Handy–Bessis bounds for the asymmetric double well 2x⁶ − 3x⁴ − 0.5x³ − 2x²

A particle on the whole line has H = p² + V, with V = 2x⁶ − 3x⁴ − 0.5x³ − 2x² and ħ = 2m = 1. V has a local minimum of −4.03 at x ≈ 1.16; a local minimum of −2.61 at x ≈ −1.08; a local maximum of 0 at x = 0. Bound the lowest level, E₀.

Bounds, including derived ones, are rounded outwards (lower ones down, upper ones up). Widths come from the printed numbers.

The lowest state has no node, so μₜ = ∫xᵗψ dx are the moments of a positive measure. For a test function h, (H − E)h = R with
  R = −h″ + (2x⁶ − 3x⁴ − 0.5x³ − 2x² − E)h.
At E = E₀, ∫Rψ dx = 0. Taking h = xᵗ gives
  2μₜ₊₆ − 3μₜ₊₄ − 0.5μₜ₊₃ − 2μₜ₊₂ − Eμₜ − t(t − 1)μₜ₋₂ = 0
With μ₀ = 1, in terms of E, μ₁, μ₂, μ₃, μ₄ and μ₅,
  μ₆ = 0.5E + μ₂ + 0.25μ₃ + 1.5μ₄
  μ₇ = 0.5Eμ₁ + μ₃ + 0.25μ₄ + 1.5μ₅
  μ₈ = 1 + 0.75E + 1.5μ₂ + 0.5Eμ₂ + 0.375μ₃ + 3.25μ₄ + 0.25μ₅
  μ₉ = (2E + 48μ₁ + 12Eμ₁ + 4μ₂ + 25μ₃ + 8Eμ₃ + 12μ₄ + 52μ₅)/16

Their Hankel matrix must be positive. For instance,
  μ₄μ₆ − μ₅² = 0.5Eμ₄ + μ₂μ₄ + 0.25μ₃μ₄ + 1.5μ₄² − μ₅² ≥ 0
Where that fails, some h has R > 0, which the integral above forbids at E₀. At E = −1.7,
  h = x⁶ − 7x⁴ + 10x² + 12.5
  h″ = 30x⁴ − 84x² + 20
  R = 2x¹² − 17x¹⁰ − 0.5x⁹ + 39x⁸ + 3.5x⁷ + 10.7x⁶ − 5x⁵ − 99.4x⁴ − 6.25x³ + 76x² + 1.25
R is positive, with minimum 1.2 at x = 0. As h > 0 too, the local energy E + R/h exceeds E, and E₀ > −1.7 (Barta).
At E = 0.4,
  h = x⁸ − 10x⁶ + 30x⁴ − 78
  h″ = 56x⁶ − 300x⁴ + 360x²
  R = 2x¹⁴ − 23x¹² − 0.5x¹¹ + 88x¹⁰ + 5x⁹ − 70.4x⁸ − 15x⁷ − 268x⁶ + 522x⁴ + 39x³ − 204x² + 31.2
R is positive, with minimum 3.2 at x ≈ −0.543. Here h changes sign at x ≈ ±1.69. Kept only where h < 0, so that hR < 0, the test function is a trial state of energy below E, so E₀ < 0.4.
The table has the best bounds found as more moments are used, each with an exactly checked h. Diagonalization guides the search for E. The interval's width is relative to the first excitation energy, E₁ − E₀ ≈ 1.67.

moments up to | matrix size | E₀ | width | seconds
x⁶ | 4 | ≥ −4.04 | — | 0.01
x⁸ | 5 | ≥ −4.04 | — | 0.02
x¹⁰ | 6 | ≥ −3.42 | — | 0.02
x¹² | 7 | [−1.30, 1.05] | 1.4 | 0.03
x¹⁴ | 8 | [−1.12, 0.13] | 0.75 | 0.03
x¹⁶ | 9 | [−1.08, −0.19] | 0.53 | 0.04
x²⁰ | 11 | [−0.53, −0.34] | 0.11 | 0.06
x²⁴ | 13 | [−0.474, −0.441] | 0.020 | 0.08
x²⁸ | 15 | [−0.464, −0.4562] | 0.0047 | 0.1
x³² | 17 | [−0.45842, −0.4570] | 8.5×10⁻⁴ | 0.2
x⁴⁰ | 21 | [−0.458089, −0.458056] | 2.0×10⁻⁵ | 0.3

Any positive factor may multiply both the measure and the test function, which changes the recursion. With moments up to x²⁰, and factors scaled to the diagonalized state's size:

factor | E₀ | width
exp(−0.16x²) | [−0.502, −0.34] | 0.097
exp(−0.4x²) | [−0.493, −0.37] | 0.074
exp(−x²) | [−0.53, −0.440] | 0.054
exp(−0.07x⁴) | [−0.471, −0.414] | 0.034
exp(−0.2x⁴) | [−0.4611, −0.4569] | 0.0025
exp(−0.4x⁴) | ≤ −0.4574 | —

With the factor exp(−0.2x⁴),
  R = −h″ + 1.6x³h′ + (1.36x⁶ − 3x⁴ − 0.5x³ + 0.4x² − E)h
  1.36μₜ₊₆ − 3μₜ₊₄ − 0.5μₜ₊₃ + 0.4(4t + 1)μₜ₊₂ − Eμₜ − t(t − 1)μₜ₋₂ = 0
At E = −0.52,
  h = x⁸ − 6.5x⁶ − 2.5x⁵ + 5x⁴ + 5x³ + 15x² + 23x + 71.4
  h′ = 8x⁷ − 39x⁵ − 12.5x⁴ + 20x³ + 15x² + 30x + 23
  h″ = 56x⁶ − 195x⁴ − 50x³ + 60x² + 30x + 30
  R = 1.36x¹⁴ − 11.84x¹² − 3.9x¹¹ + 39.5x¹⁰ + 17.55x⁹ − 57.83x⁸ − 7.22x⁷ + 24.224x⁶ − 51.8x⁵ + 25.9x⁴ + 62.9x³ − 23.64x² − 18.04x + 7.128
R is positive, with minimum 0.16 at x ≈ 0.462. Also h > 0, so E₀ > −0.52.
At E = 0,
  h = x⁴ + 0.3x³ − 2x² − 2x − 8
  h′ = 4x³ + 0.9x² − 4x − 2
  h″ = 12x² + 1.8x − 4
  R = 1.36x¹⁰ + 0.408x⁹ − 5.72x⁸ − 4.12x⁷ + 1.77x⁶ + 8.56x⁵ + 17.8x⁴ − 15.2x² − 1.8x + 4
R is positive, with minimum 0.30 at x ≈ 0.611. Here h changes sign at x ≈ −1.92 and 2.06, so E₀ < 0.

moments up to | E₀ with this factor | width | seconds
x⁶ | ≥ −2.50 | — | 0.02
x⁸ | [−1.10, 0.43] | 0.92 | 0.02
x¹⁰ | [−1.08, −0.10] | 0.59 | 0.03
x¹² | [−0.86, −0.31] | 0.33 | 0.04
x¹⁴ | [−0.502, −0.31] | 0.11 | 0.04
x¹⁶ | [−0.465, −0.430] | 0.021 | 0.06
x²⁰ | [−0.4611, −0.4569] | 0.0025 | 0.08
x²⁴ | [−0.45824, −0.45797] | 1.6×10⁻⁴ | 0.1
x²⁸ | [−0.458083, −0.458062] | 1.3×10⁻⁵ | 0.2
x³² | [−0.4580712, −0.45806892] | 1.4×10⁻⁶ | 0.2
x⁴⁰ | [−0.45806932, −0.45806929] | 1.8×10⁻⁸ | 0.5

Perturbation theory about the oscillator 4x², whose lowest state is exp(−x²), multiplies that state by 1 + h₁ + h₂ + …, with
  h₁ = (12x + 153x² + 8x³ + 6x⁴ − 16x⁶)/192
  h₂ = (191520x + 683865x² + 170520x³ + 729015x⁴ + 62496x⁵ − 20860x⁶ − 21600x⁷ − 134820x⁸ − 8960x⁹ + 9408x¹⁰ + 8960x¹²)/2580480
Its partial sums, of the terms as rounded, compare with the best bounds on E₀ as follows.

order | energy term | sum | (sum − nearer bound)/(E₁ − E₀)
0 and 1 | 13/32 ≈ 0.406 | 0.406 | 0.52
2 | −2171/4096 ≈ −0.530 | −0.124 | 0.20
3 | ≈ 0.094 | −0.030 | 0.26
4 | ≈ −4.290 | −4.320 | −2.3
5 | ≈ 83.723 | 79.403 | 48

Let E* be the lowest level for V = 2x⁶ − 1.5x⁴ − 0.5x³ − 2x². With test functions exp(−0.2x⁴) h,
  R = −h″ + 1.6x³h′ + (1.36x⁶ − 1.5x⁴ − 0.5x³ + 0.4x² − E)h
  1.36μₜ₊₆ − 1.5μₜ₊₄ − 0.5μₜ₊₃ + 0.4(4t + 1)μₜ₊₂ − Eμₜ − t(t − 1)μₜ₋₂ = 0
  μ₆ = (50E − 20μ₂ + 25μ₃ + 75μ₄)/68
  μ₇ = (50Eμ₁ − 100μ₃ + 25μ₄ + 75μ₅)/68
  μ₈ = (6800 + 3750E − 1500μ₂ + 3400Eμ₂ + 1875μ₃ − 6615μ₄ + 1700μ₅)/4624
At E = 0.1,
  h = x⁶ − 10x⁴ − 10x³ − 20x² + 80x + 350
  h′ = 6x⁵ − 40x³ − 30x² − 40x + 80
  h″ = 30x⁴ − 120x² − 60x − 40
  R = 1.36x¹² − 15.1x¹⁰ − 14.1x⁹ − 2.2x⁸ + 128.8x⁷ + 442.9x⁶ − 162x⁵ − 666x⁴ − 14x³ + 262x² + 52x + 5
R is positive, with minimum 2.4 at x ≈ −0.104. Also h > 0, so E* > 0.1.
At E = 0.5,
  h = x⁴ + x³ + 10x² − 6x − 48
  h′ = 4x³ + 3x² + 20x − 6
  h″ = 12x² + 6x + 20
  R = 1.36x¹⁰ + 1.36x⁹ + 12.1x⁸ − 10.16x⁷ − 73.98x⁶ + 9.2x⁵ + 110.5x⁴ + 11.5x³ − 36.2x² − 3x + 4
R is positive, with minimum 0.34 at x ≈ 0.413. Here h changes sign at x ≈ −1.80 and 1.95, so E* < 0.5.
Moments up to x⁴⁰ put E* in [0.33070956, 0.33070958], and E* − E₀ in [0.78877885, 0.78877890].